The anatomy of a DQG certificate for cyclopropanone (C₃H₄O) with C2–C3 at 1.8 Å, (10e, 10o)

The model geometry is C2v, with these bond lengths in Å: C1–O 1.19; C1–C2, C1–C3 1.46; C2–C3 1.54; C2–H1, C2–H2, C3–H3, C3–H4 1.08. Angle: H1–C2–C3 118°. Dihedrals: C1–C2–C3–H3 −108°, O–C1–C2–C3 180°. From there C2–C3 is set to 1.8 Å, with the other exactly given coordinates fixed. H is the Coulomb Hamiltonian of 10 electrons in the 10 natural orbitals of a ¹A₁ CASSCF/6-31G solution, with 10 inner orbitals (5 a₁, 1 a₂, 1 b₁, 3 b₂) kept full. This finite model is defined by its integrals in double precision, and its lower bounds say nothing about the continuum.

Orbitals (C2v labels; main atomic weights):
1 (a₁): σ(C–O, C–C); C1 2s 38%, C2/C3 2p 38%
2 (a₁): σ(C1–O); O 2p 55%, C1 2p 32%
3 (b₂): σ(C1–C2, C1–C3); C1 2p 45%, C2/C3 2p 43%
4 (a₁): σ(C2–C3); C2/C3 2p 94%
5 (b₁): π(C1–O); O 2p 63%, C1 2p 36%
6 (b₁): π*(C1–O); C1 2p 59%, O 2p 36%
7 (b₂): σ*(C2–C3); C2/C3 2p 87%, C2/C3 2s 8%
8 (a₁): σ*(C–O, C–C); C1 2s 53%, C2/C3 2p 18%
9 (b₂): σ*(C–C); C1 2p 41%, C2/C3 2p 30%
10 (a₁): σ*(C–O, C–C); C1 2p 46%, C2/C3 2p 14%, O 2p 11%

The determinant Φ with occupations |2222200000⟩ lies at −190.6131 hartree. E is H's lowest singlet eigenvalue, in millihartree (mEh) from there, and −E will be called the correlation energy. Which spin and symmetry blocks of the D, Q and G conditions carry the lower bound, and which squares hold its slack?

Energy bounds are rounded outwards (lower ones down, upper ones up). The gaps and percentages that follow come from the printed numbers, except the channels' shares in Φ and Ψ, which are rounded to add up to 100%.

⟨H⟩ is linear in the one- and two-electron density matrices (the moments), so its minimum under conditions that every state obeys is a lower bound, here certified in interval arithmetic. The minimizing moments are called the optimum. With annihilators a, occupations n = a†a and their total N, ⟨B†B⟩ ≥ 0 for any linear combination B of monomials aa (D), a†a† (Q) or a†a (G). For aaa (T1) or a†aa (T2), the three-electron terms cancel in ⟨B†B + BB†⟩ ≥ 0. T2′ is ⟨B†B + CC†⟩ ≥ 0, where C is of type a†aa and B adds single annihilators to it. The moments are spin-invariant, and obey the sum rules ⟨X(N − 10)⟩ = ⟨XS_z⟩ = 0 for X = 1 or a†a. So the 10 electrons form 15 singlet and 30 triplet pairs, as do the 10 holes. The singlet operators are P(p,q) = (a_p↑a_q↓ + a_q↑a_p↓)/√2, P(p,p) = a_p↑a_p↓ and C(p,q) = (a†_p↑a_q↑ + a†_p↓a_q↓)/√2, and the triplets are represented by R(p,q) = a_p↑a_q↑ and M(p,q) = a†_p↑a_q↓. Each condition thus splits into a singlet and a triplet channel, which are matrices with a row for each operator.

Full CI (5,072 ¹A₁ functions) gives a state Ψ with the leading weights |2222200000⟩ 0.901, |2222020000⟩ 0.026, |2220202000⟩ 0.026, |2122110100⟩ 0.0054, |2122110001⟩ 0.0042, |2202200020⟩ 0.0040 and occupations 1.983, 1.977, 1.972, 1.933, 1.929, 0.072, 0.067, 0.029, 0.021, 0.017. Ψ proves E ≤ −158.983 and is numerically exact, so a lower bound's gap to that is its own slack. DQG gives E ≥ −185.3 in 0.6 s, a gap of 26.317 mEh, or 17% of the correlation energy.

The multipliers found write H − L = Σ w B†B, with L the bound and w ≥ 0 in mEh, up to the sum rules and the spin average. So in Φ the squares add up to −L = 185.3 mEh. These are the largest, with the leading terms of each normalized B (all such details are uncertified).
block | terms of B that annihilate Φ | its other terms | w | ⟨B†B⟩ in Φ | product
G singlet A₁ | 0.50 C(2,10) + 0.45 C(1,8) − 0.45 C(3,9) + … | −0.23 C(4,4) + 0.11 C(2,2) − 0.10 C(6,5) − 0.08 C(9,3) + 0.07 C(10,2) + … | 1457 | 0.029 | 42.3
G singlet A₁ | 0.42 C(2,8) + 0.34 C(5,6) − 0.34 C(8,10) + … | 0.25 C(2,2) + 0.22 C(5,5) − 0.20 C(4,4) − 0.15 C(3,3) + 0.12 C(6,5) + … | 1869 | 0.020 | 37.4
G singlet B₂ | 0.51 C(4,7) + 0.34 C(1,3) − 0.30 C(8,9) + … | 0.14 C(7,4) − 0.05 C(8,3) − 0.04 C(10,3) + 0.03 C(9,1) + 0.03 C(9,2) + … | 1086 | 0.026 | 28.2
G triplet A₁ | 0.66 M(2,10) − 0.44 M(2,8) + 0.42 M(1,8) + … | 0.09 M(6,5) + 0.06 M(9,3) − 0.06 M(10,2) − 0.04 M(8,1) + 0.04 M(8,2) + … | 662 | 0.018 | 11.9
That is 65% of the sum.

In Ψ they add up to the gap, and the bound would be exact if every B annihilated Ψ. These are the largest there.
block | terms of B that annihilate Φ | its other terms | w | ⟨B†B⟩ in Ψ | product
G singlet B₁ | 0.56 C(5,8) − 0.54 C(1,6) + 0.37 C(2,6) + … | −0.06 C(6,1) + 0.04 C(8,5) + 0.02 C(6,4) − 0.01 C(6,2) + … | 465 | 0.0037 | 1.72
G singlet A₁ | 0.42 C(2,8) + 0.34 C(5,6) − 0.34 C(8,10) + … | 0.25 C(2,2) + 0.22 C(5,5) − 0.20 C(4,4) − 0.15 C(3,3) + 0.12 C(6,5) + … | 1869 | 0.00081 | 1.51
G singlet A₁ | 0.50 C(2,10) + 0.45 C(1,8) − 0.45 C(3,9) + … | −0.23 C(4,4) + 0.11 C(2,2) − 0.10 C(6,5) − 0.08 C(9,3) + 0.07 C(10,2) + … | 1457 | 0.00082 | 1.19
G singlet B₂ | 0.51 C(4,7) + 0.34 C(1,3) − 0.30 C(8,9) + … | 0.14 C(7,4) − 0.05 C(8,3) − 0.04 C(10,3) + 0.03 C(9,1) + 0.03 C(9,2) + … | 1086 | 0.00093 | 1.01
That is 21% of the sum.

Each channel's share of those two sums, over all its squares before rounding, and the bound without it:
channel | rows | in Φ | in Ψ | E ≥ without it | factor on the gap
D singlet | 55 | 6% | 5% | −190.0 | ×1.18
D triplet | 45 | < 1% | 4% | −186.4 | ×1.04
Q singlet | 55 | 7% | 7% | −189.8 | ×1.17
Q triplet | 45 | < 1% | 5% | −186.1 | ×1.03
G singlet | 100 | 72% | 62% | −1018 | ×32.6
G triplet | 100 | 15% | 17% | −205.1 | ×1.75

Without the G singlet, the optimum violates G, for example on orbitals 3 [σ(C1–C2, C1–C3)], 6 [π*(C1–O)], 7 [σ*(C2–C3)] and 9 [σ*(C–C)]. Take B₁ = n₇↑, B₂ = n₆↓ and B₃ = a†₃↑a₉↑.
rounded mean of | Ψ | optimum
B₁†B₁ = n₇↑ | 0.033 | 0.438
B₂†B₂ = n₆↓ | 0.036 | 0.289
B₃†B₃ = (1−n₃↑)n₉↑ = n₉↑ − n₃↑n₉↑ | 0.007 | 0.133
B₁†B₂ = n₆↓n₇↑ | 0.001 | 0.274
B₁†B₃ = n₇↑a†₃↑a₉↑ | −0.001 | −0.218
B₂†B₃ = n₆↓a†₃↑a₉↑ | 0.000 | 0.121
For B = B₁ − B₂ + B₃, the last column gives ⟨B†B⟩ = 0.438 + 0.289 + 0.133 − 2×0.274 − 2×0.218 − 2×0.121 = −0.366, against 0.072 in Ψ.

Without the G triplet, the optimum violates G, for example on orbitals 5 [π(C1–O)] and 6 [π*(C1–O)]. Take B₁ = a†₅↑a₅↓ and B₂ = a†₆↑a₆↓.
rounded mean of | Ψ | optimum
B₁†B₁ = (1−n₅↑)n₅↓ = n₅↓ − n₅↑n₅↓ | 0.007 | 0.002
B₂†B₂ = (1−n₆↑)n₆↓ = n₆↓ − n₆↑n₆↓ | 0.007 | 0.001
B₁†B₂ = a†₅↓a₅↑a†₆↑a₆↓ = a†₅↓a†₆↑a₆↓a₅↑ | −0.005 | −0.008
In the last column the cross term's size exceeds the Cauchy–Schwarz limit √(0.002×0.001) = 0.001. For B = B₁ + B₂, ⟨B†B⟩ = 0.002 + 0.001 − 2×0.008 = −0.013, against 0.004 in Ψ.

Without the D singlet, the optimum violates D, for example on orbitals 5 [π(C1–O)], 6 [π*(C1–O)], 7 [σ*(C2–C3)] and 9 [σ*(C–C)]. Take B₁ = a₅↓a₅↑, B₂ = a₆↓a₆↑ and B₃ = a₉↓a₇↑.
rounded mean of | Ψ | optimum
B₁†B₁ = n₅↑n₅↓ | 0.958 | 0.953
B₂†B₂ = n₆↑n₆↓ | 0.029 | 0.035
B₃†B₃ = n₇↑n₉↓ | 0.002 | 0.006
B₁†B₂ = a†₅↑a†₅↓a₆↓a₆↑ | −0.163 | −0.173
B₁†B₃ = a†₅↑a†₅↓a₉↓a₇↑ | 0.001 | 0.001
B₂†B₃ = a†₆↑a†₆↓a₉↓a₇↑ | 0.000 | 0.014
For B = B₁ + 4B₂ − 4B₃, the last column gives ⟨B†B⟩ = 0.953 + 16×0.035 + 16×0.006 − 8×0.173 − 8×0.001 − 32×0.014 = −0.231, against 0.142 in Ψ.

Without the Q singlet, the optimum violates Q, for example on orbitals 5 [π(C1–O)] and 6 [π*(C1–O)]. Take B₁ = a†₆↑a†₆↓ and B₂ = a†₅↑a†₅↓.
rounded mean of | Ψ | optimum
B₁†B₁ = (1−n₆↑)(1−n₆↓) = 1 − n₆↑ − n₆↓ + n₆↑n₆↓ | 0.957 | 0.954
B₂†B₂ = (1−n₅↑)(1−n₅↓) = 1 − n₅↑ − n₅↓ + n₅↑n₅↓ | 0.028 | 0.026
B₁†B₂ = a₆↓a₆↑a†₅↑a†₅↓ = a†₅↑a†₅↓a₆↓a₆↑ | −0.163 | −0.171
In the last column the cross term's size exceeds the Cauchy–Schwarz limit √(0.954×0.026) = 0.157. For B = B₁ + 5B₂, ⟨B†B⟩ = 0.954 + 25×0.026 − 10×0.171 = −0.106, against 0.027 in Ψ.

Without the D triplet, the optimum violates D, for example on orbitals 2 [σ(C1–O)], 3 [σ(C1–C2, C1–C3)], 9 [σ*(C–C)] and 10 [σ*(C–O, C–C)]. Take B₁ = a₁₀↑a₂↑ and B₂ = a₉↑a₃↑.
rounded mean of | Ψ | optimum
B₁†B₁ = n₂↑n₁₀↑ | 0.0033 | 0.0021
B₂†B₂ = n₃↑n₉↑ | 0.0032 | 0.0006
B₁†B₂ = a†₂↑a†₁₀↑a₉↑a₃↑ | 0.0010 | 0.0025
In the last column the cross term's size exceeds the Cauchy–Schwarz limit √(0.0021×0.0006) = 0.0011. For B = B₁ − B₂, ⟨B†B⟩ = 0.0021 + 0.0006 − 2×0.0025 = −0.0023, against 0.0045 in Ψ.

Dropping a single symmetry block of G gives these lower bounds, and factors on the gap.
symmetry | rows | singlet | triplet
A₁ | 38 | −986 (×31.4) | −199.7 (×1.55)
A₂ | 12 | −185.4 (×1.00) | −185.3 (×1.00)
B₁ | 20 | −191.0 (×1.22) | −185.4 (×1.00)
B₂ | 30 | −307.8 (×5.65) | −189.6 (×1.16)

Adding three-index channels to DQG, one at a time:
added | rows | E ≥ | gap closed | seconds
T1 doublet | 330 | −169.06 | 62% | 1.2
T1 quartet | 120 | −179.9 | 21% | 0.8
T2′ doublet | 1010 | −159.783 | 97% | 7.9
T2′ quartet | 450 | −169.71 | 59% | 1.6
all four | 1910 | −159.783 | 97% | 11